Exact dimer ground states of a spin-½ chain with two dimers and a lone spin per cell

Each cell n ∈ ℤ has spins aₙ, bₙ, cₙ, dₙ and fₙ of length ½ (ħ = 1), in that order. With Tₙ = aₙ + bₙ and Uₙ = cₙ + dₙ,

H = D + λV, D = Σₙ [0.5 Tₙ² + 0.5 Uₙ²], V = Σₙ [cₙ·Tₙ₊₁ + fₙ·Tₙ₊₁ + 2 aₙ·Uₙ + cₙ₊₁·Uₙ].

Singlets on these dimers have energy 0. Bracket the range −λ₋ ≤ λ ≤ λ₊ in which no state is lower.

Bounds are rounded outwards (lower ones down, upper ones up), but values after ≈ are rounded to the nearest. Percentages come from the printed bounds.

If C is a spin, or a sum of spins, outside a dimer of total spin T, and has length at most ℓ, then −r T²/2 ≤ C·T ≤ ℓ T²/2, with r = 1 for ℓ = ½ and ℓ + 1 otherwise, the triplet being the worst case. H ≥ 0 as long as each dimer's term in D pays for its terms in λV.

For λ > 0, the terms of V, grouped by dimer, obey (cₙ₋₁ + fₙ₋₁)·Tₙ ≥ −2 Tₙ²/2 and (aₙ + cₙ₊₁)·Uₙ + aₙ·Uₙ ≥ −(2 + 1) Uₙ²/2, so λ₊ ≥ 1/3. H is also the sum of the translates of

0.5 T₂² + (1/6) U₁² + (1/3) U₂² + λ[c₁·T₂ + f₁·T₂ + 2 a₂·U₂ + c₂·U₁],

which on c₁…d₂ first turns negative at |λ| = 0.4306 for total spin ½, 0.4842 for 3/2 and 1.0795 for 5/2 (and no sooner for any other), so λ₊ ≥ 0.43.

Any state with ⟨λV⟩ < 0 wins once |λ| > ⟨D⟩/|⟨V⟩|. Trial states that gained little or nothing are left out. As a product state that repeats every two cells, couple a₁ with c₁ to a singlet, so that ⟨a₁·c₁⟩ = −3/4; likewise d₁ with c₂; likewise f₁ with b₂; likewise a₂ with d₂; likewise f₂ with b₃. Per cell this has ⟨D⟩ = 3/2 and ⟨V⟩ = −21/8, so λ₊ ≤ 4/7 ≈ 0.5714. The best state of a finite run, with singlets and unpolarized lone spins elsewhere, gives λ₊ ≤ 0.5494 on a₁…d₂ (total spin ½), 0.5088 on f₁…d₃ (0) and 0.4996 on c₁…d₃ (0). Sharing each term among its copies in a cluster, equally or optimally, gives these lower bounds on λ₊:

best cluster tried of each length | equal shares | optimized | short of 0.4996 by | time
c₁…d₂ | 0.403 | 0.430 | 14% | 0.04 s
b₁…d₂ | 0.403 | 0.430 | 14% | 0.04 s
a₁…d₂ | 0.339 | 0.435 | 13% | 0.09 s
c₁…b₃ | 0.349 | 0.436 | 13% | 0.2 s
c₁…c₃ | 0.286 | 0.454 | 9.1% | 0.7 s
c₁…d₃ | 0.392 | 0.462 | 7.5% | 3 s

So 0.462 ≤ λ₊ ≤ 0.4996. The lower bound comes from the row c₁…d₃, and the upper from the finite run c₁…d₃, by separate certificates that are not printed.

For λ < 0, the terms of −V, grouped by dimer, obey −(cₙ₋₁ + fₙ₋₁)·Tₙ ≥ −Tₙ²/2 and −(aₙ + cₙ₊₁)·Uₙ − aₙ·Uₙ ≥ −(1 + 1/2) Uₙ²/2, so λ₋ ≥ 2/3. H is also the sum of the translates of

0.5 T₂² + (1/6) U₁² + (1/3) U₂² + λ[c₁·T₂ + f₁·T₂ + 2 a₂·U₂ + c₂·U₁],

which on c₁…d₂ first turns negative at |λ| = 0.8118 for total spin ½, 0.7670 for 3/2, 0.7466 for 5/2 and 0.8000 for 7/2, so λ₋ ≥ 0.746.

As a product state that repeats every cell, point a₁, b₁, c₁, d₁, f₁ up. Per cell this has ⟨D⟩ = 2 and ⟨V⟩ = 5/2, so λ₋ ≤ 4/5. Matrix-product states of bond dimension χ give λ₋ ≤ 1.2993/1.7076 ≤ 0.7609 (χ = 8) and 1.2769/1.6820 ≤ 0.7592 (χ = 16). Clusters give these lower bounds on λ₋:

best cluster tried of each length | equal shares | optimized | short of 0.7592 by | time
c₁…d₂ | 0.665 | 0.746 | 1.7% | 0.05 s
b₁…d₂ | 0.665 | 0.746 | 1.7% | 0.05 s
b₁…f₂ | 0.665 | 0.746 | 1.7% | 0.08 s
f₁…d₃ | 0.678 | 0.746 | 1.7% | 0.2 s
c₁…c₃ | 0.492 | 0.748 | 1.5% | 0.7 s
c₁…d₃ | 0.631 | 0.7512 | 1.1% | 5 s

So 0.7512 ≤ λ₋ ≤ 0.7592. The lower bound comes from the row c₁…d₃, and the upper from the state with χ = 16, by separate certificates that are not printed.